Necessary and sufficient conditions for the finite-range well (1 − r)/r^(3/2) to bind

In the continuum in three dimensions, H = −∇² − g v(r) (ħ = 1, mass ½), with v(r) = (1 − r)/r^(3/2) for r < 1 and v = 0 beyond. For angular momenta ℓ = 0, 1, 3, 4, 5, 6 and 8, bound the coupling at which the first bound state appears.

Bounds and their coefficients are rounded outwards (lower bounds down, sufficient couplings up). The table of lower bounds and the errors come from the printed numbers.

With t = ln r and λ = ℓ + ½, a sector binds exactly when some w(t), which stands for √r times the radial function, has ∫(w′² + λ²w²) dt < g∫q w² dt, where q = r²v. Hölder's inequality and the sharp Sobolev inequality on the line then require g^p I(p) ≥ C(2λ)^(2p−1), with I(p) = ∫q^p dt and C = p^p Γ(p)²/((p − 1)^(p−1) Γ(2p)) (Glaser–Martin–Grosse–Thirring). p = 1 is Bargmann's condition.

I(1) = ∫₀¹ [1/√r − √r] dr = 2 − 2/3 = 4/3 ≈ 1.33333, so g ≥ 3λ/2
I(5/4) ≈ 0.9091595, so g ≥ 2.7825λ^(6/5)
I(3/2) ≈ 0.639008, so g ≥ 3.4422λ^(4/3)
I(2) = ∫₀¹ [1 − 2r + r²] dr = 1 − 1 + 1/3 = 1/3 ≈ 0.333333, so g ≥ 4λ^(3/2)
I(3) = ∫₀¹ [√r − 3r^(3/2) + 3r^(5/2) − r^(7/2)] dr = 2/3 − 6/5 + 6/7 − 2/9 = 32/315 ≈ 0.101587, so g ≥ 4.1383λ^(5/3)
I(4) = ∫₀¹ [r − 4r² + 6r³ − 4r⁴ + r⁵] dr = 1/2 − 4/3 + 3/2 − 4/5 + 1/6 = 1/30 ≈ 0.0333333, so g ≥ 4.0157λ^(7/4)
I(6) = ∫₀¹ [r² − 6r³ + 15r⁴ − 20r⁵ + 15r⁶ − 6r⁷ + r⁸] dr = 1/3 − 3/2 + 3 − 10/3 + 15/7 − 3/4 + 1/9 = 1/252 ≈ 0.00396825, so g ≥ 3.7497λ^(11/6)
p → ∞ is Hardy's bound. q peaks at r ≈ 0.333, where dq/dr = (1/√r − 3√r)/2 vanishes, and q ≤ 0.38491 gives g ≥ 2.5980λ².

The resulting lower bounds on g are:
ℓ | p = 1 | 5/4 | 3/2 | 2 | 3 | 4 | 6 | ∞
0 | 0.750 | 1.21 | 1.36 | 1.414 | 1.30 | 1.19 | 1.05 | 0.649
1 | 2.25 | 4.52 | 5.91 | 7.34 | 8.13 | 8.16 | 7.88 | 5.84
3 | 5.25 | 12.5 | 18.2 | 26.1 | 33.3 | 35.9 | 37.27 | 31.8
4 | 6.75 | 16.9 | 25.5 | 38.1 | 50.7 | 55.8 | 59.09 | 52.6
5 | 8.25 | 21.5 | 33.4 | 51.5 | 70.9 | 79.3 | 85.3 | 78.5
6 | 9.75 | 26.2 | 41.7 | 66.2 | 93.6 | 106 | 115.9 | 109
8 | 12.7 | 36.2 | 59.7 | 99.1 | 146 | 169 | 189 | 187

As v never rises, the s wave also needs √g ∫√v dr ≥ π/2 (Calogero–Cohn), and ∫√v dr ≈ 3.49608 gives g ≥ 0.20.

Any trial w gives a sufficient coupling, the left side's integral over the right's. Calogero's has a kink at r = R, and the Sobolev optimizers are smooth.
ℓ = 0: √min(r/R, R/r) with R = 0.21 gives 1/0.53599, or 1.87. sech(ln(r/0.16)/2) gives (4/3)/0.898607, or 1.484.
ℓ = 1: min(r/R, R/r)^(3/2) with R = 0.28 gives 3/0.23700, or 12.66. sech²(3 ln(r/0.23)/4) gives (24/5)/0.569813, or 8.424.
ℓ = 3: min(r/R, R/r)^(7/2) with R = 0.32 gives 7/0.10825, or 64.7. sech⁵(7 ln(r/0.27)/10) gives (512/33)/0.411208, or 37.74.
ℓ = 4: min(r/R, R/r)^(9/2) with R = 0.33 gives 9/0.084722, or 106.3. sech⁸(9 ln(r/0.27)/16) gives (294912/12155)/0.402916, or 60.22.
ℓ = 5: min(r/R, R/r)^(11/2) with R = 0.33 gives 11/0.069542, or 158.2. sech⁸(11 ln(r/0.29)/16) gives (32768/1105)/0.338038, or 87.73.
ℓ = 6: min(r/R, R/r)^(13/2) with R = 0.33 gives 13/0.058951, or 221. sech⁸(13 ln(r/0.3)/16) gives (32768/935)/0.290317, or 120.72.
ℓ = 8: min(r/R, R/r)^(17/2) with R = 0.33 gives 17/0.045164, or 377. sech⁸(17 ln(r/0.31)/16) gives (32768/715)/0.225516, or 203.3.

A validated node count gives the true thresholds, and relative errors are measured from the middle of its interval. The table has them for the better upper bound and for the best finite p above. Its last columns share out the latter's loss, unless that is negligible, between the two inequalities, in the true state (uncertified).
ℓ | between | upper bound's error | p | its error | Hölder's share | Sobolev's
0 | 1.4701 and 1.4702 | 0.94% | 2 | 3.8% | 83% | 17%
1 | 8.3545 and 8.3546 | 0.83% | 4 | 2.3% | 71% | 29%
3 | 37.596 and 37.597 | 0.38% | 6 | 0.87% | 70% | 30%
4 | 59.983 and 59.984 | 0.39% | 6 | 1.5% | 64% | 36%
5 | 87.560 and 87.561 | 0.19% | 6 | 2.6% | 60% | 40%
6 | 120.329 and 120.330 | 0.32% | 6 | 3.7% | 58% | 42%
8 | 201.45 and 201.46 | 0.92% | 6 | 6.2% | 56% | 44%